Temple's bound with a proved gap for a 13-site piece of the square lattice in the Hubbard model

The sites, with one orbital each, lie on a square grid:

 1   2   3
 4       5   6   7   8
 9  10  11      12  13

The 14 nearest-neighbour bonds are 1–2–3, 5–6–7–8, 9–10–11, 12–13, 1–4, 3–5, 4–9, 5–11, 7–12 and 8–13. The Hamiltonian is H = −t Σ hᵢⱼ + U Σ nᵢ↑nᵢ↓, where hᵢⱼ = Σσ (c†ᵢσ cⱼσ + h.c.) hops along a bond. Here t = 1 and U = 2, so energies are in units of t.

With six electrons and total spin 0, this finite lattice model has 26,026 multiplets, with energies E₀ ≤ E₁ ≤ …. We bound E₀ from both sides, using only products of the Hamiltonian with vectors.

Bounds are rounded outwards: lower ones (including Temple's ρ) down, and upper ones (the mean energies) up. Differences and percentages come from the printed numbers.

Temple's inequality says that a state with mean energy m and variance σ² gives E₀ ≥ m − σ²/(ρ − m), provided that m < ρ ≤ E₁. It follows from ⟨(H − E₀)(H − ρ)⟩ ≥ 0. A Ritz value for E₁ is an upper bound, so it can't serve as ρ. But the repulsion is positive, so no level Eⱼ falls as U grows, and at U = 0 all are known. The one-electron levels are ±2.2552, ±2, ±1.5582, ±1.4142, ±0.6970 and 0 (three times). Listing their occupations from the lowest up, the free singlets begin:

level | occupations | energy
E₀ | 222 | −11.6268
E₁ | 2211 | −11.4828
E₂ | 2202 | −11.3388
E₃ | 2121 | −11.0410
E₄ | 2112 | −10.8970
E₅ | 1221 | −10.7858
E₆ | 22101 | −10.7656
E₇ | 1212 | −10.6418
E₈ | 22011 | −10.6216
E₉ | 2022 | −10.4552
E₁₀ | 21201 | −10.3238
E₁₁ | 1122 | −10.2000

The free E₁ gives ρ = −11.483, but at U = 2 the best trial state has m = −10.5145741, which is above it. So start from E₁₁ ≥ −10.201 and raise U in steps, with the start and the steps planned from the numerical low spectrum up to the final U. Eⱼ ≥ x means that at most j levels lie below x, so finding i of them in a window under x leaves at most j − i below the window, there and at all larger U. Residuals verify each value to 10⁻⁴ (1.9 s in all, without the planning).

U | known | eigenvalues found below that | conclusion
0.15 | E₁₁ ≥ −10.201 | −10.2042 | E₁₀ ≥ −10.205
0.35 | E₁₀ ≥ −10.205 | −10.2155 | E₉ ≥ −10.216
0.55 | E₉ ≥ −10.216 | −10.2481, −10.2668 | E₇ ≥ −10.267
0.7 | E₇ ≥ −10.267 | −10.2831, −10.3367, −10.4034 | E₄ ≥ −10.404
0.9 | E₄ ≥ −10.404 | −10.4251 | E₃ ≥ −10.426
1.5 | E₃ ≥ −10.426 | −10.4480 | E₂ ≥ −10.449
2 | E₂ ≥ −10.449 | −10.4577 | E₁ ≥ −10.458

So ρ = −10.458 is valid at U = 2, whereas such a chain from E₉ or E₁₀ is estimated to end near −10.68 or −10.57. The trial states are Lanczos vectors grown from the free ground singlet, which has Σ⟨nᵢ↑nᵢ↓⟩ = 2×0.0574 + 2×0.0137 + 2×0.0337 + 0.1090 + 0.1721 + 0.0409 + 0.0917 + 2×0.0510 + 0.0476 = 0.7729, and so m ≈ −11.6268 + 2×0.7729. The tridiagonal matrix begins with −10.08, −3.93, −2.26, 0.30, 1.00 on its diagonal and 1.48, 2.70, 4.98, 4.97 beside it. Lehmann's bound is Temple's for the vector of the same Krylov space that makes it highest. Widths are shares of the 0.434 that m gains in all.

Lanczos steps | m ≥ E₀ | σ² | ρ − m | Temple | width | Lehmann | width
0 | −10.081 | 2.18 | −0.377 | no bound | – | no bound | –
1 | −10.417 | 0.358 | −0.041 | no bound | – | no bound | –
2 | −10.46687 | 0.170 | 0.00887 | −29.7 | 4432% | −27.3 | 3879%
3 | −10.4898 | 0.0761 | 0.0318 | −12.89 | 553% | −12.11 | 373%
4 | −10.49908 | 0.0567 | 0.04108 | −11.88 | 318% | −11.18 | 157%
6 | −10.509 | 0.0145 | 0.051 | −10.80 | 67% | −10.65 | 32%
8 | −10.5121 | 0.00408 | 0.0541 | −10.588 | 17% | −10.549 | 8.5%
10 | −10.513 | 0.00185 | 0.055 | −10.547 | 7.8% | −10.526 | 3.0%
12 | −10.5137 | 0.00176 | 0.0557 | −10.546 | 7.4% | −10.5206 | 1.6%
15 | −10.5143 | 0.000671 | 0.0563 | −10.527 | 2.9% | −10.5174 | 0.71%
20 | −10.514564 | 0.000039 | 0.056564 | −10.51526 | 0.16% | −10.51486 | 0.068%
25 | −10.5145741 | 0.00000164 | 0.0565741 | −10.514604 | 0.0069% | −10.514588 | 0.0032%

Taking E₀ ≈ −10.5145741, after eight steps the upper bound is off by 0.0025 and Temple's by 0.073. The inequality allows the admixed states to sit at ρ, 0.0566 above E₀, while their typical excitation energy σ²/(m − E₀) is 0.00408/0.0025 ≈ 1.6. Temple's last bound is −10.514604, and Lehmann's best gives −10.514588 ≤ E₀ ≤ −10.5145741. This singlet is nondegenerate, with the next at least 0.0565741 higher.